A quantum dot of 17 unit cubes in two layers

Layer 1:
A · · ·
B C · ·
D E · ·
F G · ·

Layer 2:
· · · ·
H I · ·
J K L M
N O P Q

Layers are stacked along z, with x to the right and y up the page. Bound the lowest eigenvalue λ of the continuum −∇² in the union of A to Q, with ψ = 0 on its surface. How much does λ rise when one cube is removed?

Bounds, including those on each rise, are rounded outwards (lower ones down, upper ones up). Gaps and rises come from the printed bounds.

Enlarging the dot lowers λ, so the enclosing 4×4×2 box gives λ ≥ π²(1/16 + 1/16 + 1/4) ≥ 3.701. The ball of the same volume 17, with a radius just under 1.5951, lies lower too (Faber–Krahn), so λ ≥ π²/1.5951² ≥ 3.879. Along a wall-to-wall chord of length ℓ, the kinetic energy is at least π²/ℓ² per unit probability. Summed over the axis-parallel chords through a point, 1/ℓ² is 1/16 + 1/9 + 1/4 = 61/144 in J, K, N and O; 1/16 + 1/4 + 1/4 = 9/16 in B, D and F; 1/9 + 1/4 + 1/4 = 11/18 in C, E, G, H and I; 1/16 + 1/4 + 1 = 21/16 in L, M, P and Q; 1/16 + 1 + 1 = 33/16 in A. So λ ≥ 61π²/144 ≥ 4.180.

A plane section, which costs at least its own lowest level (certified separately), can replace two of the chords. Each cube then pays for its section and for the chord normal to it.

normal | sections and their lower bounds | a cheapest cube | λ ≥
x | ABDFHJN 3.49; CEGIKO 3.56; LP, MQ 12.33 | J: 3.49 + π²/16 | 4.10
y | DEJKLM, FGNOPQ 4.69; BCHI 4.93; A 19.73 | D: 4.69 + π²/16 | 5.30
z | HIJKLMNOPQ 2.53; ABCDEFG 3.49 | H: 2.53 + π²/4 | 4.99

The inscribed 2×3×2 box BCDEFGHIJKNO gives λ ≤ 11π²/18 ≤ 6.032. A better trial state mixes the normalized ground states of two boxes, each extended by zero: u₁ on BCDEFGHIJKNO (2×3×2, level 6.032) and u₂ on JKLMNOPQ (4×2×1, level 12.96). Where they overlap, (∫uᵢuⱼ, ∫∇uᵢ·∇uⱼ) is (0.291, 1.23) for u₁u₂. These are rounded to the safe side, and ψ = 10u₁ + u₂ has ∫ψ² ≥ 106.82 and ∫|∇ψ|² ≤ 640.76, so λ ≤ 5.999.

Hersch's method gives each shared face its own number p, and adds p∫ψ² over that face to the energy on one side and −p∫ψ² on the other, which changes nothing in total. Each cube then separates into intervals with these Robin coefficients at their ends (∞ at walls), and λ is at least the lowest cube's level. The table gives each interval's two coefficients and its ground state, with rounded constants and coordinates measured within the cube, and adds up the exact levels, each rounded down.

cube | x ends: ground state | y | z | level ≥
A | (∞, ∞): sin(πx) | (−3.74, ∞): sinh(3.74(1−y)) | (∞, ∞): sin(πz) | 9.86 − 13.96 + 9.86 = 5.76
B | (∞, 0.07): sin(1.61x) | (−0.61, 3.74): sin(0.640(1−y) + 0.17) | (∞, 0.13): sin(1.65z) | 2.60 + 0.40 + 2.72 = 5.72
C | (−0.07, ∞): sin(1.52(1−x)) | (−0.62, ∞): sin(1.03(1−y)) | (∞, −0.05): sin(1.54z) | 2.32 + 1.05 + 2.36 = 5.73
D | (∞, −0.16): sin(1.46x) | (0.59, 0.61): cos(1.04y − 0.51) | (∞, 0.02): sin(1.58z) | 2.13 + 1.08 + 2.50 = 5.71
E | (0.16, ∞): sin(1.67(1−x)) | (0.57, 0.62): cos(1.04y − 0.50) | (∞, −0.28): sin(1.37z) | 2.77 + 1.08 + 1.87 = 5.72
F | (∞, −0.18): sin(1.45x) | (∞, −0.59): sin(1.06y) | (∞, 0.02): sin(1.58z) | 2.09 + 1.13 + 2.50 = 5.72
G | (0.18, ∞): sin(1.68(1−x)) | (∞, −0.57): sin(1.09y) | (∞, −0.34): sin(1.32z) | 2.81 + 1.18 + 1.73 = 5.72
H | (∞, −0.1): sin(1.50x) | (−0.53, ∞): sin(1.13(1−y)) | (−0.13, ∞): sin(1.48(1−z)) | 2.26 + 1.28 + 2.20 = 5.74
I | (0.1, ∞): sin(1.63(1−x)) | (−0.82, ∞): sin(0.722(1−y)) | (0.05, ∞): sin(1.60(1−z)) | 2.66 + 0.52 + 2.56 = 5.74
J | (∞, −0.09): sin(1.51x) | (0.59, 0.53): cos(1.01y − 0.53) | (−0.02, ∞): sin(1.56(1−z)) | 2.28 + 1.02 + 2.42 = 5.72
K | (0.09, 2.8): sin(1.23(1−x) + 0.41) | (0.56, 0.82): cos(1.11y − 0.47) | (0.28, ∞): sin(1.73(1−z)) | 1.51 + 1.22 + 2.99 = 5.72
L | (−2.8, 2.56): cosh(2.80(1−x) + 1.6) | (0.72, ∞): sin(1.93(1−y)) | (∞, ∞): sin(πz) | −7.85 + 3.71 + 9.86 = 5.72
M | (−2.56, ∞): sinh(2.53(1−x)) | (−0.1, ∞): sin(1.50(1−y)) | (∞, ∞): sin(πz) | −6.39 + 2.26 + 9.86 = 5.73
N | (∞, −0.14): sin(1.48x) | (∞, −0.59): sin(1.06y) | (−0.02, ∞): sin(1.56(1−z)) | 2.17 + 1.13 + 2.42 = 5.72
O | (0.14, 2.22): sin(1.19(1−x) + 0.49) | (∞, −0.56): sin(1.10y) | (0.34, ∞): sin(1.76(1−z)) | 1.42 + 1.20 + 3.10 = 5.72
P | (−2.22, 2.63): sinh(2.22(1−x) + 1.2) | (∞, −0.72): sin(0.891y) | (∞, ∞): sin(πz) | −4.91 + 0.79 + 9.86 = 5.74
Q | (−2.63, ∞): sinh(2.60(1−x)) | (∞, 0.1): sin(1.63y) | (∞, ∞): sin(πz) | −6.77 + 2.66 + 9.86 = 5.75

Hence λ ≥ 5.71, set by D, which beats the planes' 5.30. Subdividing tightens this. Each row below uses the optimal p on its grid for the lower bound, and Rayleigh–Ritz with piecewise triquadratic functions for the upper one. Graded parts grow as 1:3:5 from both ends.

parts per side | numbers p | functions | lower | upper | gap/upper | time
1 | 27 | 59 | 5.73 | 5.93 | 3.4% | 7 ms
2 equal | 312 | 743 | 5.785 | 5.871 | 1.5% | 30 ms
4 equal | 2880 | 7247 | 5.820 | 5.861 | 0.70% | 0.5 s
4 graded | 2880 | 7247 | 5.831 | 5.859 | 0.48% | 0.5 s
6 graded | 10152 | 26039 | 5.843 | 5.857 | 0.24% | 6.4 s

Removing a cube can only raise λ. The same method encloses the new level, here for seven of the cubes, favouring the well-occupied ones, beside the (uncertified) probability that each held before. Rises are measured from [5.843, 5.857].

removed | probability | lower | upper | rise
B, which cuts off A | 4.7% | 6.616 | 6.693 | 12% to 15%
C | 4.7% | 6.658 | 6.730 | 13% to 16%
D | 14% | 8.68 | 8.95 | 48% to 54%
E | 15% | 9.21 | 9.46 | 57% to 62%
G | 5.0% | 6.726 | 6.801 | 14% to 17%
J | 14% | 8.87 | 9.17 | 51% to 57%
K | 17% | 9.31 | 9.56 | 58% to 64%